Hydrogen in a hard sphere with an electric field and a magnetic field

In atomic units and without spin, H = ½(p + A)² − 1/r + 0.05z, with A = 0.05(−y, x, 0), in the continuum ball r < 6, with ψ = 0 at its wall. Enclose E, the lowest level with L_z = −1. Levels are counted within that sector.

Bounds are rounded outwards (lower ones and floors down, upper ones up). Gaps come from the printed numbers.

Split off U = 0.05z + 0.00125(x² + y²), which is at least −0.3 in the ball. The rest, including 0.05L_z, separates, and local energies bound its first levels:
level | orbital | at least | with U = −0.3
1 | 2p | −0.1056 | −0.4056
2 | 3d | 0.1303 | −0.1697
3 | 4f | 0.3715 | 0.0715
4 | 3p | 0.3715 | 0.0715
5 | 5g | 0.6375 | 0.3375

Try f = r(6 − r)Y(1, −1), where Y(ℓ, m) are normalized spherical harmonics with Condon–Shortley signs.
  zY(1, −1) = r[(√5/5)Y(2, −1)], and ⟨r⟩ = 15/4.
  (x² + y²)Y(1, −1) = r²[(4/5)Y(1, −1) − (2√14/35)Y(3, −1)], and ⟨r²⟩ = 15.
With ⟨½p²⟩ = 7/24 and ⟨1/r⟩ = 7/24, E ≤ 7/24 − 7/24 − 0.05 + 0.015 ≤ −0.0350, and the variance is 0.05328. Temple's bound E ≥ ⟨H⟩ − variance/(ρ − ⟨H⟩) needs a floor ρ under level 2 but above ⟨H⟩, and −0.1697 is too low.

To raise it, replace U by sU − 0.3(1 − s), so that every level rises with s. A floor ρ for one level then stays valid at larger s. There, each negative root of (H − ρ)v = μ(H − ρ)²v in a basis gives a floor ρ + 1/μ for one of the levels below (Lehmann). With 105 polynomials, and each s chosen beforehand from their Ritz values:
s | floor used | new floors, from level 1 | seconds, given the matrices
0.8 | 0.3375 for level 5 | −0.1715, 0.0663, 0.3134, 0.3214 | 0.004
1 | 0.3134 for level 3 | −0.1174, 0.1218 | 0.004
With ρ = 0.1218 as the floor for level 2, the single function f gives E ≥ −0.03500 − 0.05328/0.1568 ≥ −0.38. Four orthogonal functions, each normalized, do better:
function | row of H | row of H² | coefficient
r(6 − r)Y(1, −1) | −0.0350, 0.1791, 0.0866, 0 | 0.05450, 0.16284, 0.02247, 0.03738 | 15
r(6 − r)(r − 15/4)Y(1, −1) | 0.1791, 0.4976, 0.0402, 0.0741 | 0.16284, 0.76178, 0.06481, 0.14438 | −3
r²(6 − r)Y(2, −1) | 0.0866, 0.0402, 0.2131, 0.2460 | 0.02247, 0.06481, 0.18839, 0.59504 | −5
r²(6 − r)(r − 21/5)Y(2, −1) | 0, 0.0741, 0.2460, 0.9947 | 0.03738, 0.14438, 0.59504, 2.41481 | 1
That mixture has ⟨H⟩ ≈ −27.882/260 ≈ −0.1072, ⟨H²⟩ ≈ 4.466/260 ≈ 0.01718 and variance 0.00569, so −0.133 ≤ E ≤ −0.107.

Lehmann's lower bound is Temple's for the best mixture. Here it and Ritz's upper bound use polynomials in r, x, y and z that vanish at the wall, and Δ ≈ 0.239 is the distance to level 2.
degree | functions | Lehmann from 0.1218 | Ritz | gap/Δ | seconds, given the matrices
2 | 1 | −0.38 | −0.03 | 1.5 | 0.004
3 | 3 | −0.139 | −0.105 | 0.14 | 0.003
4 | 6 | −0.1199 | −0.1165 | 0.014 | 0.003
5 | 10 | −0.11746 | −0.11734 | 5.0e-4 | 0.003
6 | 15 | −0.1173808 | −0.1173755 | 2.2e-5 | 0.003
8 | 28 | −0.117376643 | −0.117376605 | 1.6e-7 | 0.003
The first floor, −0.1697, is below E itself.

The best function has ⟨z⟩ ≈ −0.885 (f has 0) and ⟨x² + y²⟩ ≈ 8.22 (f has 12.0), and its largest weights are 0.9105 on Y(1, −1), 0.0855 on Y(2, −1), 0.0038 on Y(3, −1), 9.9e-5 on Y(4, −1) and 1.8e-6 on Y(5, −1) (uncertified).

Scaling the applied fields:
factor | steps in s | level 2's floor before | after | lower | upper
0.1 | 1 | 0.1453 | 0.1752 | −0.060674 | −0.060673
0.3 | 1 | 0.0753 | 0.1645 | −0.071617 | −0.071616
0.7 | 1 | −0.0647 | 0.1410 | −0.096340 | −0.096339
1 | 2 | −0.1697 | 0.1218 | −0.117377 | −0.117376
1.3 | 2 | −0.2747 | 0.1017 | −0.140560 | −0.140559